Ground state of 9 particles with the Yukawa repulsion exp(−2r)/r on a ring torus

9 identical classical particles lie on the torus (ρ − 1.5)² + z² = 1 (ρ is the distance from the z axis). Each of the 36 pairs adds v = exp(−2r)/r, with r the straight-line distance. Enclose the lowest energy E₀ over all configurations.

Bounds are rounded outwards (lower ones down, upper ones up). Gaps come from the printed bounds.

The tangent in r² at r = 3.75 gives v ≥ 0.00077431 − 4.4575×10⁻⁵r² (rounded outwards). All points lie in a ball of squared radius 6.25, so Σ_pairs r² ≤ 506.25, and E₀ ≥ 0.0053. A regular 9-gon at ρ = 2.5 has the distances 1.71, 3.214, 4.33, 4.924. Unrounded, they give v = 0.01913, 0.0005028, 4.003×10⁻⁵, 1.073×10⁻⁵, so E₀ ≤ 0.178.

The best of 600 numerical descents (point group C2), with its particles grouped by place on the meridian, and with distances and energies from the unrounded positions:
particles | ρ | z | azimuths φ (°) | nearest r | Σv within
3 | 1.75 to 1.85 | 0.94 to 0.97 | 0 122 217 | 2.02 to 2.08 | 0.00268
1 | 2.359 | 0.512 | 291 | 2.229 | 0
1 | 2.5 | 0 | 51 | 2.18 | 0
1 | 2.359 | −0.512 | 171 | 2.229 | 0
3 | 1.75 to 1.85 | −0.97 to −0.94 | 102 245 341 | 2.02 to 2.08 | 0.00268
Pairs between rows add 0.00535 (1 with 2), 0.00748 (1 with 3), 0.00927 (1 with 4), 0.02628 (1 with 5), 0.00005 (2 with 3), 0.00005 (2 with 4), 0.00927 (2 with 5), 0.00005 (3 with 4), 0.00748 (3 with 5), 0.00535 (4 with 5). The total, verified and rounded up, gives E₀ ≤ 0.0760.

Let K(x, x′) = Σ_m K_m(s, s′) cos m(φ − φ′), s being the place on the meridian. If each K_m is a positive semidefinite form in a few functions of s, then Σ_ij K, with i = j included, is a sum of squares. Subtracting it and sharing the one-body terms among the pairs gives E₀ ≥ 36 min [v − 2K(x, x′) + W(x) + W(x′)] with W = −K(x, x)/8. With functions adapted to the trial configuration above, a semidefinite program picks K at sampled positions, and the minimum is then bounded rigorously on small cells that cover all positions. Its dual, the relaxed optimum, is a pair distribution that no configuration need have. The table gives its (uncertified) particle count and mean z in zones cut midway between the rows above, omitting zones with under 0.01 and merging neighbours whose means nearly coincide. Gaps are relative to 9a|v′(a)| = 0.348, with a = 2.08 the median nearest distance.
functions for m = 0, 1, … | relaxed optimum | lower bound | gap | seconds
3 1 1 | 3.74 at 0.65, 1.3 at 0.02, 3.96 at −0.65 | 0.0267 | 14% | 4.2
4 2 1 1 | 1.84 at 0.96, 4.97 at 0.06, 0.06 at −0.37, 2.13 at −0.95 | 0.0540 | 6.3% | 4.2
6 4 3 2 1 | 2.46 at 0.91, 1.91 at 0.51, 0.27 at −0.01, 1.9 at −0.53, 2.46 at −0.91 | 0.0696 | 1.8% | 4.5
8 5 5 4 3 2 1 1 | 4.49 at 0.85, 0.01 at 0.01, 4.5 at −0.85 | 0.0719 | 1.2% | 5.5
10 9 7 7 5 4 3 3 2 1 1 | 4.5 at 0.85, 0.01 at 0.01, 4.49 at −0.85 | 0.0726 | 0.98% | 6.5

Of the best kernel's gap of 0.0034 (with shares from unrounded values), 24% is the trial's Σ_ij K, led by m = 2 (11%), m = 3 (4%) and m = 0 (4%). Passing from sampled positions to whole cells loses 2%, and the rest is pairs above the minimum.

In all, 0.0726 ≤ E₀ ≤ 0.0760, a gap of 0.98% against the tangent's 20%.